A Delsarte–Yudin test of the axes through a regular simplex with 8 vertices as a ground state of 1/r on ℝP⁶

N = 8 undirected axes in ℝ⁷ act as classical particles. Two at an angle θ have the distance r = sin θ. The energy E sums 1/r over all 28 pairs, and E₀ is its minimum. The candidate is the axes through the vectors in ℝ⁸ with 1 entry 7 and 7 entries −1, normalized, in the hyperplane of zero sum.

Bounds are rounded outwards (lower ones down, upper ones up).

Each has squared length 56. Moving j of the positive entries, in C(1, j) C(7, j) ways, lowers the dot product by 64j, so the inner product of the unit vectors is 1 − (8/7)j. For axes these inner products are squared.

With t = cos²θ, a pair has f(t) = 1/(1 − t)^(1/2). The zonal polynomials of ℝP⁶ are P₁ = (7t − 1)/6, P₂ = (33t² − 18t + 1)/16, P₃ = (143t³ − 143t² + 33t − 1)/32, … Decimals are calculated from unrounded values, and then rounded.
t | partners n | f | P₁ | P₂ | P₃
1/49 | 7 | 1.01036297 | −1/7 | 97/2401 | −1415/117649
So E/N = ½ Σ n f = 3.5362704. The candidate's structure factors S_k = 1 + Σ n P_k are S₁ = 0, S₂ = 440/343, S₃ = 15392/16807, so it's a 1-design. Any configuration's S_k are sums of squares, and for h = Σ c_k P_k,
2E/N = 8c₀ − h(1) + Σ n (f − h) + Σ_(k≥1) c_k S_k.
A bound needs h ≤ f and c₁, c₂, … ≥ 0.

Equality needs h to touch f at the candidate's value of t, tangentially. That takes degree 1, which the design's strength covers. At t = 1/49, f = 1.01036297 and f′ = 0.5157061, so the tangent is h = 1.07351066 + 0.4420338 P₁. The slack f − h = (t − 1/49)² f⁽²⁾(ξ)/2 is nonnegative, like every derivative of f.

Hence E₀/N ≥ (8c₀ − h(1))/2 ≈ (8 × 1.07351066 − 1.51554446)/2. Both slack sums vanish exactly on the candidate, so it is a ground state, and 3.536270 ≤ E₀/N ≤ 3.536271. Newton's products have no negative coefficient on P₁, P₂, …, so the proof works for every f with nonnegative derivatives: the candidate is universally optimal in Cohn and Kumar's sense.